4-state Potts model on the simple cubic lattice, with J₁, J₂ and J₄

The infinite simple cubic lattice consists of the integer points (x, y, z), with metric R² = x² + y² + z². Each site has one of 4 colours s, and H = Σ J δ(sᵢ, sⱼ), counting each pair once, with couplings labelled by symmetry class.

class | R² | example | pairs per site
1 | 1 | (0,0,0) to (1,0,0) | 3
2 | 2 | (0,0,0) to (1,1,0) | 6
4 | 4 | (0,0,0) to (2,0,0) | 3

Bound the ground-state energy per site, E₀, for (J₁, J₂, J₄) = (−10, 3, 1), (−10, 5, 1), (−2, 1, 2), (3, 3, 1) and (−10, 4, −3).

With spatial averages P = ⟨δ(sᵢ, sⱼ)⟩, the energy per site is E = 3J₁P₁ + 6J₂P₂ + 3J₄P₄. An inequality that holds in every state of a small cluster can be averaged over all the cluster's symmetry images. That makes it a linear constraint on these moments in any configuration, periodic or not. Below, a, b, c, … are the values on a cluster's sites, in order, and brackets give the classes of their pairs. Each step adds a constraint that the last optimum violates, and minimizes E again. The steps were picked from a wider search, with the final certificate known.

For (−10, 3, 1), E = −30P₁ + 18P₂ + 3P₄. Term by term, E ≥ −30 at the moments (P₁, P₂, P₄) = (1, 0, 0).
On the right triangle a (0,0,0), b (1,0,0), c (0,1,0) [ab, ac in class 1; bc in 2], weights −1, 1, 1 give ⟨Σ N²⟩ = 3 − 4P₁ + 2P₂ ≥ 1, or L₁ = 1 − 2P₁ + P₂ ≥ 0. Here N is the total weight of the sites of one colour, and 4 integers with a given sum have the least Σ N² when as equal as possible. It was −1 at the last optimum; now linear programming gives E ≥ −15 at (1/2, 0, 0).
On the 4-site cluster a (−1,0,0), b (0,0,0), c (1,0,0), d (0,1,0) [ab, bc, bd in 1; ad, cd in 2; ac in 4], weights 1, −1, 1, 1 give ⟨Σ N²⟩ = 4 − 6P₁ + 4P₂ + 2P₄ ≥ 1+1, or L₂ = 1 − 3P₁ + 2P₂ + P₄ ≥ 0. It was −1/2; now E ≥ −27/2 at (1/2, 0, 1/2).
On the tetrahedron a (0,0,0), b (1,0,0), c (0,1,0), d (0,0,1) [ab, ac, ad in 1; bc, bd, cd in 2], weights −1, 1, 1, 1 give ⟨Σ N²⟩ = 4 − 6P₁ + 6P₂ ≥ 1+1, or L₃ = 1 − 3P₁ + 3P₂ ≥ 0. It was −1/2; now E ≥ −13 at (2/3, 1/3, 1/3).
On a (−1,0,0), b (0,0,0), c (1,0,0), d (0,1,0), e (0,0,1) [ab, bc, bd, be in 1; ad, ae, cd, ce, de in 2; ac in 4], weights 1, −2, 1, 1, 1 give ⟨Σ N²⟩ = 8 − 16P₁ + 10P₂ + 2P₄ ≥ 1+1, or L₄ = 3 − 8P₁ + 5P₂ + P₄ ≥ 0. It was −1/3; now E ≥ −12 at (1, 1, 0).
The certificate is E + 12 = 3L₁ + 3L₄, in which no term is negative. From above, a search of periodic cells suggests colour 1 where z ≡ 0 mod 3; colour 2 for 2; otherwise colour 3 (3-site cell). Per cell 6 of 9, 6 of 18 and 6 of 9 pairs are alike, and the moments are (2/3, 1/3, 2/3), so E₀ = −12.
Relative to the ordering energy (a uniformly random configuration’s energy minus this one’s), −9/4 + 12 = 39/4, the gap went 185%, 31%, 15%, 10%, 0, and dropping one constraint reopens it to 6.2% (L₁) or 10% (L₄). The simpler choice of colour 1 where z ≡ 0 mod 2; otherwise colour 2 (2-site cell) has moments (2/3, 1/3, 1), so the certificate's nonzero term is L₄ = 1/3, and it lies 3·(1/3) = 1 above the lower bound.

For (−10, 5, 1), E = −30P₁ + 30P₂ + 3P₄. With L₁ to L₄, E ≥ −10 at (1/3, 0, 0).
On a (0,−1,0), b (−1,0,0), c (0,0,0), d (1,0,0), e (0,1,0), f (0,0,1) [ac, bc, cd, ce, cf in 1; ab, ad, af, be, bf, de, df, ef in 2; ae, bd in 4], weights 1, 1, −2, 1, 1, 1 give ⟨Σ N²⟩ = 9 − 20P₁ + 16P₂ + 4P₄ ≥ 1+1+1, or L₅ = 3 − 10P₁ + 8P₂ + 2P₄ ≥ 0. It was −1/3; now E ≥ −19/2 at (1/3, 0, 1/6).
On the centred octahedron a (0,0,−1), b (0,−1,0), c (−1,0,0), d (0,0,0), e (1,0,0), f (0,1,0), g (0,0,1) [ad, bd, cd, de, df, dg in 1; ab, ac, ae, af, bc, be, bg, cf, cg, ef, eg, fg in 2; ag, bf, ce in 4], weights 1, 1, 1, −1, 1, 1, 1 give ⟨Σ N²⟩ = 7 − 12P₁ + 24P₂ + 6P₄ ≥ 4+1+1+1, or L₆ = −2P₁ + 4P₂ + P₄ ≥ 0. It was −1/2; now E ≥ −9 at (1/2, 1/6, 1/3).
The certificate is E + 9 = 6L₃ + L₅ + L₆. Take colour 1 at (0,0,0), (0,1,2); colour 2 at (0,1,0), (0,0,2); colour 3 at (0,0,1), (0,1,3); otherwise colour 4, with periods (1,0,0), (0,2,2), (0,2,−2) (8-site cell). Per cell 12 of 24, 8 of 48 and 8 of 24 pairs are alike, which matches the optimum, so E₀ = −9.
Relative to the ordering energy, 3/4 + 9 = 39/4, the gap went 10%, 5.1%, 0, and dropping one constraint reopens it to 31% (L₃), 2.1% (L₅) or 5.1% (L₆). For general couplings the multipliers are 2J₂ − 4J₄ on L₃, (2J₄ − J₁ − 2J₂)/2 on L₅ and J₁ + 2J₂ + J₄ on L₆. Varying J₄ alone, the proof holds for 0 ≤ J₄ ≤ 5/2. Below 0 the structure is beaten by colour 1 where z ≡ 0 mod 2; otherwise colour 2 (2-site cell), with moments (2/3, 1/3, 1).

For (−2, 1, 2), E = −6P₁ + 6P₂ + 6P₄. With L₁ to L₆, E ≥ −3/2 at (1/2, 1/4, 0).
The certificate is E + 3/2 = (3/2)L₂ + (3/4)L₆ + (15/4)P₄. Take colour 1 at (0,0,0), (3,0,0), (0,3,0), (1,1,1), (2,1,1), (1,2,1), (1,1,2), (0,0,3); colour 2 at (1,0,0), (2,0,0), (1,3,0), (0,1,1), (3,1,1), (0,2,1), (0,1,2), (1,0,3); colour 3 at (0,1,0), (3,1,0), (0,2,0), (1,0,1), (2,0,1), (1,3,1), (1,0,2), (0,1,3); otherwise colour 4, with periods (2,2,2), (2,−2,2), (−2,2,2) (32-site cell). Per cell 48 of 96, 48 of 192 and 0 of 96 pairs are alike, which matches the optimum, so E₀ = −3/2.
Relative to the ordering energy, 3/2 + 3/2 = 3, dropping one constraint reopens the gap to 10% (L₆). Dropping just L₂ costs nothing. As P₂ = 1/4 − (1/4)L₂ + (3/8)L₆ − (1/8)P₄, any configuration within ε of E₀ has 1/4 − (1/6)ε ≤ P₂ ≤ 1/4 + (1/2)ε.

For (3, 3, 1), E = 9P₁ + 18P₂ + 3P₄. With L₁ to L₆, E ≥ 0 at (0, 0, 0).
On the sites of L₄, unit weights give ⟨Σ N²⟩ = 5 + 8P₁ + 10P₂ + 2P₄ ≥ 4+1+1+1, or L₇ = −1 + 4P₁ + 5P₂ + P₄ ≥ 0. It was −1; now E ≥ 5/2 at (1/6, 0, 1/3).
On a (0,−1,0), b (−1,0,0), c (1,0,0), d (0,1,0), e (0,0,1) [ab, ac, ae, bd, be, cd, ce, de in 2; ad, bc in 4], unit weights give ⟨Σ N²⟩ = 5 + 16P₂ + 4P₄ ≥ 4+1+1+1, or L₈ = −1 + 8P₂ + 2P₄ ≥ 0. It was −1/3; now E ≥ 21/8 at (1/8, 0, 1/2).
On the sites of L₅, unit weights give ⟨Σ N²⟩ = 6 + 10P₁ + 16P₂ + 4P₄ ≥ 4+4+1+1, or L₉ = −2 + 5P₁ + 8P₂ + 2P₄ ≥ 0. It was −3/8; now E ≥ 3 at (0, 0, 1).
The certificate is E − 3 = (3/2)L₉ + (3/2)P₁ + 6P₂. Take colour 1 at (0,0,0); colour 2 at (0,0,1); colour 3 at (0,1,0); otherwise colour 4, with periods (1,1,1), (1,−1,1), (−1,1,1) (4-site cell). Per cell 0 of 12, 0 of 24 and 12 of 12 pairs are alike, which matches the optimum, so E₀ = 3.
Relative to the ordering energy, 15/2 − 3 = 9/2, the gap went 67%, 11%, 8.3%, 0, and dropping one constraint reopens it to 8.3% (L₉). For general couplings the multipliers are 3J₄/2 on L₉, (6J₁ − 15J₄)/2 on P₁ and 6J₂ − 12J₄ on P₂. Varying J₄ alone, the proof holds for 0 ≤ J₄ ≤ 6/5.

For (−10, 4, −3), E = −30P₁ + 24P₂ − 9P₄. With L₁ to L₉, E ≥ −21 at (2/3, 1/3, 1).
The certificate is E + 21 = 6L₁ + 6L₃ + 9(1 − P₄). Take colour 1 where z ≡ 0 mod 2; otherwise colour 2 (2-site cell). Per cell 4 of 6, 4 of 12 and 6 of 6 pairs are alike, which matches the optimum, so E₀ = −21.
Relative to the ordering energy, −15/4 + 21 = 69/4, dropping one constraint reopens the gap to 3.9% (L₁) or 17% (L₃). The simpler choice of colour 1 everywhere has moments (1, 1, 1), so the certificate's nonzero term is L₃ = 1, and it lies 6·1 = 6 above the lower bound.

The searches whose results were kept took 0.2 s, with candidate clusters and inequalities already listed.